Ising model on the strained honeycomb lattice: how to share the energy among clusters

The infinite strained honeycomb lattice has sites (0,0), (0,2), repeated with periods (1,3) and (−1,3), with metric R² = 4x² + y². Each site has a spin σ = ±1, and H = Σ J σᵢσⱼ − Σ h σᵢ, counting each pair once, with couplings labelled by symmetry class.

class | R² | example | pairs per site
1 | 4 | (0,0) to (0,2) | 1/2
2 | 5 | (1,−1) to (0,0) | 1
3 | 13 | (0,0) to (1,3) | 2
4 | 16 | (0,0) to (2,0) | 1

Bound the ground-state energy per site, E₀, for (J₁, J₂, J₃, J₄, h) = (5, 1, 2, 1, 9), (12, 1, 4, 3, 14) and (6, 5, 1, 1, 6).

With spatial averages M = ⟨σ⟩ and C = ⟨σᵢσⱼ⟩, the energy per site is E = (1/2)J₁C₁ + J₂C₂ + 2J₃C₃ + J₄C₄ − hM. If a cluster's energy ε averages to E over its symmetry images, then E₀ ≥ min ε. Equal shares divide each coefficient by the number of such terms in the cluster. Optimized shares, from a linear program, move weight between terms that are congruent under the lattice's symmetries. Consistent marginals also allow differences of congruent products that are not in H, which average to zero too. Every bound is checked exactly on all states. The clusters need not be nested, and a site's letter also stands for its value.

sites | cluster | terms in M, C₁, C₂, C₃, C₄ | states up to symmetry
4 | a (−1,−1), b (1,−1), c (0,0), d (0,2) | 4, 1, 2, 2, 1 | 12
6 | a (1,−1), b (0,0), c (2,0), d (0,2), e (2,2), f (1,3) | 6, 2, 4, 4, 2 | 24
8 | a (1,−3), b (1,−1), c (0,0), d (2,0), e (0,2), f (2,2), g (1,3), k (1,5) | 8, 4, 4, 8, 2 | 88
10 | a (−1,−1), b (1,−1), c (−2,0), d (0,0), e (2,0), f (−2,2), g (0,2), k (2,2), l (−1,3), m (1,3) | 10, 3, 8, 8, 6 | 288
12 | a (0,−4), b (−1,−1), c (1,−1), d (−2,0), e (0,0), f (2,0), g (−2,2), k (0,2), l (2,2), m (−1,3), o (1,3), p (0,6) | 12, 3, 8, 12, 6 | 1120

The 4-site cluster can be checked by hand. The table below lists its states up to symmetry, with their sums of the terms in M, C₁, C₂, C₃, C₄, and their energies.
For (5, 1, 2, 1, 9), equal shares for (M, C₁, C₂, C₃, C₄) are (−9/4, 5/2, 1/2, 2, 1), which gives ε₁ ≥ −9. Adding −(37/20)d − (1/20)c + (19/20)(a + b), which averages to 0, gives ε₁′ ≥ −53/10.
For (12, 1, 4, 3, 14), equal shares are (−7/2, 6, 1/2, 4, 3), which gives ε₂ ≥ −17. Adding −(33/10)d − (19/10)c + (13/5)(a + b), which averages to 0, gives ε₂′ ≥ −52/5.
For (6, 5, 1, 1, 6), equal shares are (−3/2, 3, 5/2, 1, 1), which gives ε₃ ≥ −8. Adding (1/10)d − (13/10)c + (3/5)(a + b), which averages to 0, gives ε₃′ ≥ −27/5.

abcd | sums of its terms | 4ε₁ | 10ε₁′ | 2ε₂ | 5ε₂′ | 2ε₃ | 5ε₃′
++++ | 4, 1, 2, 2, 1 | −2 | −5 | 8 | 20 | 10 | 25
+++− | 2, −1, 2, −2, 1 | −36 | −53 | −34 | −52 | −4 | −11
++−+ | 2, −1, −2, 2, 1 | −12 | −29 | −6 | 4 | −16 | −27
++−− | 0, 1, −2, −2, 1 | −6 | 23 | 0 | 52 | −6 | −3
+−++ | 2, 1, 0, 0, −1 | −12 | −49 | −8 | −46 | −2 | −11
+−+− | 0, −1, 0, 0, −1 | −14 | −17 | −18 | −38 | −8 | −27
+−−+ | 0, −1, 0, 0, −1 | −14 | −53 | −18 | −52 | −8 | −13
+−−− | −2, 1, 0, 0, −1 | 24 | 79 | 20 | 76 | 10 | 31
−−++ | 0, 1, −2, −2, 1 | −6 | −53 | 0 | −52 | −6 | −27
−−+− | −2, −1, −2, 2, 1 | 24 | 59 | 22 | 36 | −4 | −23
−−−+ | −2, −1, 2, −2, 1 | 0 | −37 | −6 | −48 | 8 | 21
−−−− | −4, 1, 2, 2, 1 | 70 | 175 | 64 | 160 | 34 | 85

For (5, 1, 2, 1, 9), take σ = −1 only where x + y ≡ 0 mod 3 (6-site cell). Its moments (M, C₁, C₂, C₃, C₄) are (1/3, −1/3, 1/3, −1/3, −1/3), so E₀ ≤ −31/6. The table gives a lowest state of each cluster under equal shares, and its lower bounds. Gaps, in brackets, are relative to the ordering energy (a uniformly random configuration’s energy minus this one’s), 31/6. An entry “same” repeats the bound to its left.

sites | lowest state | equal | optimized | marginals
4 | +++− | −9 (74%) | −53/10 (2.6%) | same
6 | ++−−++ | −13/2 (26%) | −35/6 (13%) | same
8 | +++−−+++ | −11/2 (6.5%) | −31/6 | same
10 | +++−+−+−++ | −193/30 (25%) | −53/10 (2.6%) | −31/6
12 | ++++−+−+−+++ | −6 (16%) | −53/10 (2.6%) | −31/6

So E₀ = −31/6. On 4 sites equal shares pick +++−, which, averaged over the cluster's symmetries, gives ⟨a⟩ = 1 but ⟨d⟩ = −1, although these are congruent. On 10 sites optimized shares still allow ++++−−−+−+ (4/5) and −−++++++−− (1/5), which give ⟨acd⟩ = −3/5 but ⟨abd⟩ = 1.

For (12, 1, 4, 3, 14), take σ = −1 only where y ≡ 0, 5 mod 6 (4-site cell). Its moments are (0, −1, 1, −1, 1), so E₀ ≤ −10. Gaps, in brackets, are relative to the ordering energy, 10.

sites | lowest state | equal | optimized | marginals
4 | +++− | −17 (70%) | −52/5 (4.0%) | same
6 | ++−−++ | −41/3 (37%) | −32/3 (6.7%) | same
8 | +++−−+++ | −10 | same | same
10 | +++−+−+−++ | −63/5 (26%) | −52/5 (4.0%) | −10
12 | −+++−+−+−++− | −12 (20%) | −52/5 (4.0%) | −10

So E₀ = −10.

For (6, 5, 1, 1, 6), take σ = −1 only at (0,−10), (2,−10), (−3,−7), (−1,−7), (1,−7), (3,−7), (−3,−3), (−1,−3), (1,−3), (3,−3), (5,−3), (−2,0), (0,0), (2,0), (6,0), (4,2), (−3,3), (−1,3), (1,3), (3,5), (5,5), (−2,6), (0,6), (2,8), (4,8), (6,8), (−1,9), (1,11), (3,11), (0,14), with periods (10,0), (5,21) (70-site cell). Its moments are (1/7, −5/7, −5/7, 3/7, 19/35), so E₀ ≤ −181/35. Gaps, in brackets, are relative to the ordering energy, 181/35.

sites | lowest state | equal | optimized | marginals
4 | ++−+ | −8 (55%) | −27/5 (4.4%) | same
6 | ++−−++ | −6 (16%) | −17/3 (9.6%) | same
8 | +−++++−+ | −7 (35%) | −27/5 (4.4%) | same
10 | +++−+−+−++ | −86/15 (11%) | −27/5 (4.4%) | same
12 | +++−−−+++−−+ | −20/3 (29%) | −27/5 (4.4%) | −37/7 (2.2%)

So −37/7 ≤ E₀ ≤ −181/35. On 4 sites equal shares pick ++−+, which gives ⟨c⟩ = −1 but ⟨d⟩ = 1. On 12 sites optimized shares still allow ++++−−−+++−+ (2/5), ++−−+++−−++− (2/5) and −−−++++++−−− (1/5), which give ⟨bcdem⟩ = −3/5 but ⟨abcde⟩ = −1/5.

The linear programs for the two largest clusters took 0.1 s on 10 sites and 0.4 s on 12 sites.